Weighted clusters for the spin-1 Heisenberg model on a bond-depleted pyrochlore lattice, J = (0.2, 0.3, 1)

Spins 1 sit on an infinite pyrochlore lattice with 1/6 of its bonds removed. Its 3D cell has eight sites (A1 to A4, B1 to B4), and B1(−1,0,0) is B1 shifted by (−1,0,0) cells. Each cell's 20 bonds form three symmetry classes:
class 1, J₁ = 0.2: A1–B1, A1–B1(−1,0,0), A2–B3, A2–B3(0,1,0), A3–B2, A3–B2(−1,0,0), A4–B4, A4–B4(0,−1,0) (making chains)
class 2, J₂ = 0.3: A1–A2, A1–A4(0,0,−1), A2–A3, A3–A4 (making chains)
class 3, J₃ = 1: A1–B3, A1–B4(0,−1,−1), A2–B1, A2–B2, A3–B3(0,1,0), A3–B4, A4–B1(−1,0,1), A4–B2(−1,0,0) (making chains)
H = Σ J Sᵢ·Sⱼ counts each bond once, with ħ = 1. Bound the ground-state energy per site, e.

Bounds are rounded outwards (lower ones down, upper ones up). Gaps and percentages come from the printed numbers.

Let c₁, c₂, c₃ be the means of ⟨S·S⟩ over each class. Then e = 0.2 c₁ + 0.15 c₂ + c₃. Adding angular momenta shows 2c₃ ≥ −3 on a two-arm star (A1, B3, B4(0,−1,−1)), c₁ + 2c₃ ≥ −4 on a three-arm star (A1, B1, B3, B4(0,−1,−1)) and c₁ + c₂ + c₃ ≥ −3 on a triangle (A1, A2, B3). Multiplying by 0.375, 0.05 and 0.15 and summing gives e ≥ −1.7750.

Any state bounds e from above. These repeat a unit along the given cell vectors, perhaps with commuting or disjoint gates on top, so that interval arithmetic can evaluate them on the infinite lattice.
optimized unit | repeated by | e ≤
eight unentangled spins | (1,0,0) (0,1,0) (0,0,1) | −1.05 + 10⁻⁶
eight spins with 20 commuting gates exp(−iθSᶻSᶻ), one a bond, in local axes | (1,0,0) (0,1,0) (0,0,1) | −1.3197
two 8-site clusters | (1,0,0) (0,1,1) (0,1,−1) | −1.3460
two 8-site clusters joined by three 3-site gates | (1,0,0) (0,1,1) (0,1,−1) | −1.3960

For Anderson's cluster bound, spread one cell's total couplings, 1.6 for c₁, 1.2 for c₂ and 8 for c₃, over the matching terms in a cluster, to make an operator W. Averaged over its symmetry copies, ⟨W⟩ = 8e in the ground state, so e ≥ λ/8 for its lowest eigenvalue λ. The weights can be tuned, and other terms added with weights that cancel over equivalent places, since neither changes that average. These are six of 48 clusters tried with tuned weights, each the best trade-off of bound and simplicity in its size range, except V, picked as a weaker contrast:
I, a triangle with one of its nine neighbours: A1, A2, B3, A3(0,−1,0)
II, B1 with its four neighbours: B1, A1, A1(1,0,0), A2, A4(1,0,−1)
III, B1 with its four neighbours and two further sites: B1, A1, A1(1,0,0), A2, A4(1,0,−1), B2, B2(0,0,−1)
IV, a class-3 bond with five of its seven neighbours and one further site: A1, B3, A2, B1, A2(0,−1,0), A3(0,−1,0), B4(0,−1,−1), B2(0,−1,0)
V, A1 with four of its six neighbours and three further sites: A1, A2, A4(0,0,−1), B3(0,1,0), B4(0,0,−1), A1(0,1,0), B1, B1(−1,0,0)
VI, B1 with its four neighbours and four further sites: B1, A1, A1(1,0,0), A2, A4(1,0,−1), B3, B4(1,−1,−1), B2, B2(0,0,−1)

The table has certified lower bounds on e, with the number of free weights in brackets. The gap is from a row's best bound to the best trial state's energy, relative to that energy's magnitude, 1.3960.
cluster | sites | bonds by class | equal weights | tuned weights | added pair terms | added four-site terms | gap | seconds
I | 4 | 1+1+2 | −1.5593 | −1.5512 (1) | −1.5509 (2) | none free | 11% | <0.1
II | 5 | 2+2+2 | −1.5378 | none free | none free | none free | 10% | <0.1
III | 7 | 2+2+4 | −1.5646 | −1.4782 (1) | −1.4780 (2) | none free | 5.9% | 0.3
IV | 8 | 4+2+5 | −1.7363 | −1.5149 (8) | −1.5143 (24) | −1.5140 (72) | 8.5% | 12
V | 8 | 4+2+4 | −1.7895 | −1.6687 (2) | −1.6529 (6) | none free | 18% | 0.8
VI | 9 | 4+2+6 | −1.6505 | −1.4697 (3) | −1.4694 (6) | not run | 5.3% | 3
On VI, tuned weights close 71% of the gap from −1.6505 and added pair terms 0.12%. The 7 sites of III beat the 8 of V by 0.1749.

Number the sites of III from 1 to 7. Each row's terms share its weight evenly.
for | terms | equal weight | mean in a ground state of that W | tuned weight
c₁ | 1–2, 1–3 | 1.6 | −1.113 | 1.6
c₂ | 2–4, 3–5 | 1.2 | 0.537 | 1.2
c₃ | 1–4, 1–5 | 4 | −1.101 | 6.4
c₃ | 4–6, 5–7 | 4 | −1.744 | 1.6
Equal weights let c₃ be −1.744 on 4–6 but −1.101 on the equivalent 1–4. Tuning gives these two terms the weights 0.80 and 3.2, and both means become −1.426 in a mixture of the tuned W's lowest states. For total Sᶻ = 0, 1, 2, 3, 4, W's lowest levels are −11.8254, −11.8254, −11.7762, −11.6689, −10.2678, and no other sector goes below the least of them. With these rounded weights, interval Cholesky factorization proves W ≥ −11.8254, so e ≥ −1.4782.

The best lower bound is the table's entry for VI with added pair terms, whose certificate isn't printed. So −1.4694 ≤ e ≤ −1.3960, which is 0.3460 to 0.4194 below the unentangled state's −1.05.
uncertified mean | optimum of cluster VI | best trial state | difference × coefficient in e
c₁ | −0.5136 | −0.4147 | 0.0198
c₂ | 0.3685 | 0.4129 | 0.0067
c₃ | −1.4219 | −1.3751 | 0.0468
The last column adds up to 0.0733, which differs from cluster VI's gap of 0.0734 owing to rounding.

Retuning cluster III, without added terms, at other values of J₂ gives these bounds, beside its uncertified means:
J₂ | e ≥ | c₁ | c₂ | c₃
−0.3 | −1.7314 | −0.99 | 0.93 | −1.39
−0.1 | −1.6399 | −0.95 | 0.90 | −1.41
0.1 | −1.5528 | −0.88 | 0.83 | −1.42
0.5 | −1.4971 | 0.33 | −0.71 | −1.39
0.7 | −1.5955 | 0.80 | −1.13 | −1.36
1.1 | −1.8519 | 0.91 | −1.40 | −1.26
Used as a trial state at another J₂, the original ground state has energy e + (0.5 c₂)(J₂ − 0.3), which can't be below that row's bound. Since e ≤ −1.3960, J₂ = 0.7 gives c₂ ≥ (−1.5955 + 1.3960)/0.2 ≥ −0.998.